A particle in a wavy disc with the harmonics 2 and 4

A hard wall follows (1.5ρ cos t, ρ sin t), with ρ = 1 + 0.1 cos 2t + 0.1 cos 4t. Bound the lowest eigenvalue λ of the continuum −∇² inside.

Bounds, including those on the sums u and v, are rounded outwards (lower ones down, upper ones up). Percentages come from the printed bounds.

The area is 1.515π, so Faber–Krahn gives λ ≥ 3.817. In polar coordinates, these two sums solve −∇²ψ = k²ψ exactly, for k = 2.11 and 2.17:

u = J₀(2.11r) + 0.53 J₂(2.11r) cos 2θ + 1.6 J₄(2.11r) cos 4θ − 5.3 J₆(2.11r) cos 6θ
v = J₀(2.17r) + 0.53 J₂(2.17r) cos 2θ + 1.4 J₄(2.17r) cos 4θ − 4.9 J₆(2.17r) cos 6θ

Along the part of the wall that symmetry doesn't repeat, with each term rounded to four decimals and left out if that gives zero:

t | r, θ | u on the wall | v on the wall
0° | 1.800, 0.0° | −0.4025 + 0.2171 + 0.4007 − 0.2026 = 0.0127 | −0.4017 + 0.2048 + 0.3738 − 0.2146 = −0.0377
7.5° | 1.766, 5.0° | −0.4005 + 0.2210 + 0.3599 − 0.1597 = 0.0207 | −0.4028 + 0.2101 + 0.3364 − 0.1695 = −0.0258
15° | 1.673, 10.1° | −0.3840 + 0.2261 + 0.2542 − 0.0687 = 0.0276 | −0.3945 + 0.2188 + 0.2389 − 0.0731 = −0.0099
22.5° | 1.539, 15.4° | −0.3323 + 0.2189 + 0.1262 + 0.0042 = 0.0170 | −0.3529 + 0.2161 + 0.1195 + 0.0045 = −0.0128
30° | 1.392, 21.1° | −0.2380 + 0.1906 + 0.0200 + 0.0319 = 0.0045 | −0.2669 + 0.1912 + 0.0190 + 0.0343 = −0.0224
37.5° | 1.256, 27.1° | −0.1196 + 0.1441 − 0.0450 + 0.0294 = 0.0089 | −0.1532 + 0.1463 − 0.0431 + 0.0317 = −0.0183
45° | 1.147, 33.7° | −0.0082 + 0.0885 − 0.0746 + 0.0173 = 0.0230 | −0.0432 + 0.0906 − 0.0717 + 0.0187 = −0.0056
52.5° | 1.074, 41.0° | 0.0744 + 0.0302 − 0.0811 + 0.0053 = 0.0288 | 0.0396 + 0.0310 − 0.0782 + 0.0057 = −0.0019
60° | 1.031, 49.1° | 0.1240 − 0.0295 − 0.0703 − 0.0043 = 0.0199 | 0.0896 − 0.0305 − 0.0679 − 0.0046 = −0.0134
67.5° | 1.011, 58.1° | 0.1481 − 0.0896 − 0.0415 − 0.0090 = 0.0080 | 0.1140 − 0.0924 − 0.0401 − 0.0098 = −0.0283
75° | 1.003, 68.1° | 0.1574 − 0.1446 + 0.0028 − 0.0058 = 0.0098 | 0.1236 − 0.1493 + 0.0027 − 0.0063 = −0.0293
82.5° | 1.000, 78.8° | 0.1603 − 0.1848 + 0.0469 + 0.0034 = 0.0258 | 0.1265 − 0.1908 + 0.0453 + 0.0037 = −0.0153
90° | 1.000, 90.0° | 0.1609 − 0.1997 + 0.0658 + 0.0086 = 0.0356 | 0.1271 − 0.2062 + 0.0636 + 0.0094 = −0.0061

A fine grid with a bound on the second derivative proves u ≥ 0.0037 and v ≤ −0.0011 on the whole wall. As v(0) = 1, a nodal domain of v lies inside, so λ ≤ 2.17² = 4.7089. If u were negative somewhere inside, that nodal domain would have the level 2.11², and so by Faber–Krahn an area of at least 1.298π. For r ≤ 0.5, |Jₘ(x)| ≤ (x/2)ᵐ/m! gives u ≥ J₀(1.055) − 0.080 > 0. The remaining area 1.265π is too small. So u is positive, and by Barta λ ≥ 2.11² = 4.4521. Linear programs for the coefficients, which must leave a margin for the gaps in the grid, give:

highest order | lower | upper | gap/upper | time
0 | 1.78 | 5.79 | 69% | 0.2 s
2 | 3.68 | 5.27 | 30% | 0.4 s
4 | 4.41 | 4.87 | 9.4% | 0.5 s
8 | 4.49 | 4.68 | 4.1% | 0.7 s
14 | 4.566 | 4.609 | 0.93% | 1.0 s
22 | 4.574 | 4.600 | 0.57% | 1.3 s
34 | 4.575 | 4.600 | 0.54% | 2.0 s

The best lower bound, 4.575, beats Faber–Krahn by 20%.